A lower bound from overlapping impurity models for a C₁₄H₁₄ non-Kekulé diradical with one hexagon in the Hubbard model

The molecule is C₁₄H₁₄, with the SMILES [CH2]C(C=C)=Cc1cccc([CH2])c1C=C. Its 14 carbons, numbered in that order, have one π orbital each, and the 14 bonds are 1–2–3–4, 5–6–…–11, 12–13–14, 2–5, 6–12 and 10–12. The Hamiltonian is H = −t Σ hᵢⱼ + U Σ nᵢ↑nᵢ↓, where hᵢⱼ = Σσ (c†ᵢσ cⱼσ + h.c.) hops along a bond. Here t = 1 and U = 2, so energies are in units of t.

We bound E₀, the lowest energy of this finite lattice model with 14 π electrons, by writing H as small impurity models plus free electrons.

Bounds are rounded outwards (lower ones down, upper ones up). Gaps and their percentages come from the printed numbers.

The Hückel levels are ±2.327, ±1.884, ±1.414, ±1.341, ±0.897, ±0.657 and 0 (twice), so 14 free electrons leave an open shell, with two in the two orbitals at 0. The best determinant found, with Sᶻ = 1, gives −10.617 and a matrix-product state of bond dimension 320 gives E₀ ≤ −11.447. The difference, 0.830, serves as the correlation energy.

Let P be the spin-summed density matrix of free electrons at a temperature τ. For τ = 0.5, the best of seven tried for single atoms, the chemical potential is 0.00 and the occupations, each rounded from its full value, are 1.98, 1.95, 1.89, 1.87, 1.71, 1.58, 1.00 (×2), 0.42, 0.29, 0.13, 0.11, 0.05 and 0.02. In P, atom i is tied to just one other orbital, its bath fᵢ ∝ Σ Pᵢⱼcⱼ over j ≠ i. Since 2n↑n↓ = (n − 1)² + (n − 1), we take from H, for each atom, the two-orbital piece (nᵢ − 1)² − vΣσ(c†ᵢσfᵢσ + h.c.), with fᵢ normalized. What remains has no interaction, and the lowest energies of all the parts add up to a lower bound, although the fᵢ overlap. A piece's lowest energy is 0.5 − √(0.25 + 4v²). Below, fᵢ is row i of 100P, rounded and without its smallest entries; v is tuned; and the slack is the piece's mean in the trial state less its bound.

atom | fᵢ ∝ | v | energy ≥ | slack
1 | 58c₂ − 12c₄ − 8c₆ | 0.26 | −0.2214 | 0.098
2 | 58c₁ + 49c₅ + 46c₃ − 7c₇ − 6c₁₂ + 3c₉ | 0.66 | −0.9116 | 0.069
3 | 68c₄ + 46c₂ − 6c₆ | 0.52 | −0.6540 | 0.043
4 | 68c₃ − 12c₁ − 10c₅ | 0.41 | −0.4605 | 0.027
5 | 51c₆ + 49c₂ − 10c₄ − 7c₈ − 7c₁₃ − 4c₁₀ | 0.36 | −0.3766 | 0.141
6 | 51c₅ + 51c₇ + 46c₁₂ − 14c₉ − 9c₁₄ − 8c₁ − 6c₃ − 5c₁₁ | 0.7 | −0.9867 | 0.061
7 | 58c₈ + 51c₆ − 13c₁₀ − 7c₂ − 5c₁₃ | 0.38 | −0.4098 | 0.105
8 | 58c₇ + 58c₉ − 13c₁₂ − 8c₁₁ − 7c₅ + 4c₁₄ | 0.61 | −0.8185 | 0.047
9 | 58c₈ + 50c₁₀ − 14c₆ − 5c₁₃ + 3c₂ | 0.34 | −0.3441 | 0.108
10 | 58c₁₁ + 50c₉ + 45c₁₂ − 13c₇ − 8c₁₄ − 4c₅ | 0.86 | −1.2913 | 0.062
11 | 58c₁₀ − 8c₈ − 8c₁₃ − 5c₆ | 0.26 | −0.2214 | 0.119
12 | 49c₁₃ + 46c₆ + 45c₁₀ − 13c₈ − 6c₂ | 0.4 | −0.4434 | 0.129
13 | 67c₁₄ + 49c₁₂ − 8c₁₁ − 7c₅ − 5c₇ − 5c₉ | 0.64 | −0.8742 | 0.047
14 | 67c₁₃ − 9c₆ − 8c₁₀ + 4c₈ | 0.28 | −0.2508 | 0.068

The 14 pieces add up to at least −8.2643. H's one-body matrix less theirs has eigenvalues e = ±1.058, ±0.645, ±0.351, ±0.183, ±0.030, ±0.002 and 0 (twice), and the remainder is Σ e(n − 1) over those orbitals. With 14 electrons Σ e(n − 1) is at least −4.539, so E₀ ≥ −4.539 − 8.2643 = −12.8033. The 14 pieces' slacks add up to 1.124, which is 83% of the 1.3563 between this and the upper bound.

With P unrounded, τ sets how far the baths reach. A piece can also be a bond with its baths (orthogonalized to it and each other), any one-body terms and tuned shares of U. Each bound is found and verified in about 0.2 s for atoms and 0.9 s for bonds, and gaps are shares of the correlation energy.

τ | neighbours' share of Σ Pᵢⱼ², i ≠ j | E₀ ≥ from 14 atoms | gap | E₀ ≥ from 14 bonds | gap
0.1 | 91% | −12.986 | 185% | −12.144 | 84%
0.2 | 92% | −12.931 | 179% | −12.118 | 81%
0.3 | 94% | −12.847 | 169% | −12.064 | 74%
0.5 | 96% | −12.794 | 162% | −11.970 | 63%
0.7 | 98% | −12.855 | 170% | −11.933 | 59%
1 | 99% | −12.990 | 186% | −11.949 | 60%
2 | 99.9% | −13.220 | 214% | −12.058 | 74%

Without baths, the bounds and gaps are −17.041 (674%) for atoms, −15.085 (438%) for bonds, −13.322 (226%) for triples and −12.326 (106%) for connected sets of four. At best, −11.933 ≤ E₀ ≤ −11.447. At other U, the best of those temperatures give:

U | best determinant | E₀ ≤ | τ | E₀ ≥ from atoms | gap | τ | E₀ ≥ from bonds | gap
0.5 | −15.378 | −15.439 | 0.1 | −15.805 | 600% | 0.2 | −15.580 | 231%
1 | −13.737 | −13.974 | 0.2 | −14.692 | 303% | 0.5 | −14.262 | 122%
4 | −6.476 | −7.872 | 1 | −9.895 | 145% | 1 | −8.525 | 47%
8 | −3.430 | −4.493 | 2 | −6.346 | 174% | 2 | −5.023 | 50%